Casimir bounds for a Heisenberg magnet on an infinite decorated chain of four sites per cell

Site i has spin sᵢ and spin vector Sᵢ (ħ = 1). H is the sum of h over all shifts of the site numbers by multiples of 4. Enclose the ground-state energy per cell, e₀, for
  (a) h = 2S₁·S₃ + S₁·S₄ + S₁·S₅ + 2S₁·S₆ + 2S₂·S₃ + 2S₂·S₆ + 2S₃·S₇, with all spins 1
  (b) h = 2S₁·S₃ + S₁·S₄ + S₁·S₅ + S₁·S₆ + S₂·S₃ + S₂·S₆ + 2S₃·S₇, with spin 1/2 on site 1; 1 on sites 2, 3 and 4
  (c) h = S₁·S₃ + S₁·S₄ + S₁·S₅ + S₁·S₆ + S₂·S₃ + S₂·S₆ + S₃·S₇, with spin 1 on sites 1 and 3; 3/2 on site 2; 2 on site 4
  (d) h = 2S₁·S₃ + 3S₁·S₄ + 2S₁·S₅ + 2S₁·S₆ + 2S₂·S₃ + 2S₂·S₆ + 4S₃·S₇, with all spins 5/2

(a) Giving each term its own lowest eigenvalue, e₀ ≥ −24. Larger blocks can do better, and the addition of angular momenta solves some of them. Translates of a term count as the same term.

If the spins of two groups of sites add up to p ≥ q, the scalar product of their spin vectors is at least −q(p + 1). Allowing stars (a site with some of its neighbours), write h as the sum of the left sides in
  (1/2)S₁·(S₃ + S₄ + S₆) ≥ −(1/2)·1·4 = −2
  (1/2)S₅·(S₁ + S₇ + S₈ + S₉ + S₁₀) ≥ −(1/2)·1·6 = −3
  S₆·(S₁ + S₂ + S₇ + S₁₀) ≥ −1·5 = −5
  S₇·(S₃ + S₅ + S₆ + S₁₁) ≥ −5
The shared terms add up: 1/2 + 1/2 + 1 = 2 for S₁·S₃, S₁·S₆; 1/2 + 1/2 = 1 for S₁·S₄; (1/2)·2 = 1 for S₁·S₅; 1·2 = 2 for S₂·S₆, S₃·S₇; 1 + 1 = 2 for S₂·S₃. So e₀ ≥ −15. Allowing bipartite blocks (two groups with every bond between them) gains nothing.

For an upper bound, take the state, repeated every eight sites, with
  S₁ᶻ = S₂ᶻ = S₇ᶻ = S₈ᶻ = 1, S₃ᶻ = S₄ᶻ = S₅ᶻ = S₆ᶻ = −1
A bond between separate factors of the state gives ⟨Sᵢᶻ⟩⟨Sⱼᶻ⟩. Two cells give e₀ ≤ [2·(−1) − 1 − 1 + 2·(−1) + 2·(−1) + 2·(−1) + 2·(−1) + 2·(−1) − 1 − 1 + 2·(−1) + 2·(−1) + 2·(−1) + 2·(−1)]/2 = −12.

Hence −15 ≤ e₀ ≤ −12, a gap of 25% of the trial energy's depth below the spectrum's mean (at 0).

(b) Term by term, e₀ ≥ −51/4.

Allowing stars, write h as the sum of the left sides in
  (1/2)S₁·(S₃ + S₄) ≥ −(1/2)·(1/2)·3 = −3/4
  (1/2)S₅·(S₁ + S₇ + S₈ + S₉ + S₁₀) ≥ −(1/2)·(1/2)·5 = −5/4
  (1/2)S₆·(S₁ + S₂ + S₇ + S₁₀) ≥ −(1/2)·1·(9/2) = −9/4
  (1/2)S₇·(S₃ + S₅ + S₁₁) ≥ −(1/2)·1·(7/2) = −7/4
  (1/2)S₇·(S₃ + S₅ + S₆ + S₁₁) ≥ −9/4
Here 1/2 + 1/2 + 1/2 + 1/2 = 2 for S₁·S₃; 1/2 + 1/2 = 1 for S₁·S₄, S₁·S₆, S₂·S₃; (1/2)·2 = 1 for S₁·S₅, S₂·S₆; (1/2)·2 + (1/2)·2 = 2 for S₃·S₇. So e₀ ≥ −33/4 = −8.25. Allowing bipartite blocks gains nothing.

For an upper bound, take the state, repeated every eight sites, with
  S₁ᶻ = 1/2, S₂ᶻ = S₇ᶻ = S₈ᶻ = 1, S₃ᶻ = S₄ᶻ = S₆ᶻ = −1, S₅ᶻ = −1/2
Two cells give e₀ ≤ [2·(1/2)·(−1) + (1/2)·(−1) + (1/2)·(−1/2) + (1/2)·(−1) − 1 − 1 + 2·(−1) + 2·(−1/2) − 1/2 + (−1/2)·(1/2) − 1/2 − 1 − 1 + 2·(−1)]/2 = −25/4 = −6.25.

Hence −8.25 ≤ e₀ ≤ −6.25, a gap of 32% of the trial energy's depth below the spectrum's mean (at 0).

(c) Term by term, e₀ ≥ −71/4.

Allowing stars, write h as the sum of the left sides in
  (1/2)S₁·S₄ ≥ −(1/2)·1·3 = −3/2
  (1/2)S₅·(S₁ + S₇ + S₈ + S₉ + S₁₀) ≥ −(1/2)·1·(15/2) = −15/4
  (1/2)S₆·(S₁ + S₂ + S₇ + S₁₀) ≥ −(1/2)·(3/2)·6 = −9/2
  (1/2)S₇·(S₃ + S₅ + S₆ + S₁₁) ≥ −(1/2)·1·(11/2) = −11/4
Here 1/2 + 1/2 = 1 for S₁·S₄, S₁·S₃, S₁·S₆, S₂·S₃; (1/2)·2 = 1 for S₁·S₅, S₂·S₆, S₃·S₇. So e₀ ≥ −25/2 = −12.5. Allowing bipartite blocks gains nothing.

For an upper bound, take the state, repeated every eight sites, with
  S₁ᶻ = S₇ᶻ = −1, S₂ᶻ = −3/2, S₃ᶻ = S₅ᶻ = 1, S₄ᶻ = 2, S₆ᶻ = 3/2, S₈ᶻ = −2
Two cells give e₀ ≤ [−1 + (−1)·2 − 1 + (−1)·(3/2) − 3/2 + (−3/2)·(3/2) − 1 − 1 − 2 − 1 − 3/2 + (3/2)·(−1) + (3/2)·(−3/2) − 1]/2 = −41/4 = −10.25.

Hence −12.5 ≤ e₀ ≤ −10.25, a gap of 22% of the trial energy's depth below the spectrum's mean (at 0).

(d) Term by term, e₀ ≥ −595/4.

Allowing stars, write h as the sum of the left sides in
  2S₁·S₄ ≥ −2·(5/2)·(7/2) = −35/2
  S₅·(S₁ + S₇ + S₈ + S₉ + S₁₀) ≥ −(5/2)·(27/2) = −135/4
  S₆·(S₁ + S₂ + S₇ + S₁₀) ≥ −(5/2)·11 = −55/2
  S₇·(S₃ + S₁₁) ≥ −(5/2)·6 = −15
  S₇·(S₃ + S₅ + S₆ + S₁₁) ≥ −55/2
Here 2 + 1 = 3 for S₁·S₄; 1·2 = 2 for S₁·S₅, S₂·S₆; 1 + 1 = 2 for S₁·S₃, S₁·S₆, S₂·S₃; 1·2 + 1·2 = 4 for S₃·S₇. So e₀ ≥ −485/4 = −121.25. Allowing bipartite blocks gains nothing.

For an upper bound, take the state, repeated every eight sites, with
  S₁ᶻ = S₂ᶻ = S₇ᶻ = S₈ᶻ = 5/2, S₃ᶻ = S₄ᶻ = S₅ᶻ = S₆ᶻ = −5/2
Two cells give e₀ ≤ [2·(5/2)·(−5/2) + 3·(5/2)·(−5/2) + 2·(5/2)·(−5/2) + 2·(5/2)·(−5/2) + 2·(5/2)·(−5/2) + 2·(5/2)·(−5/2) + 4·(−5/2)·(5/2) + 2·(−5/2)·(5/2) + 3·(−5/2)·(5/2) + 2·(−5/2)·(5/2) + 2·(−5/2)·(5/2) + 2·(−5/2)·(5/2) + 2·(−5/2)·(5/2) + 4·(5/2)·(−5/2)]/2 = −425/4 = −106.25.

Hence −121.25 ≤ e₀ ≤ −106.25, a gap of 14% of the trial energy's depth below the spectrum's mean (at 0).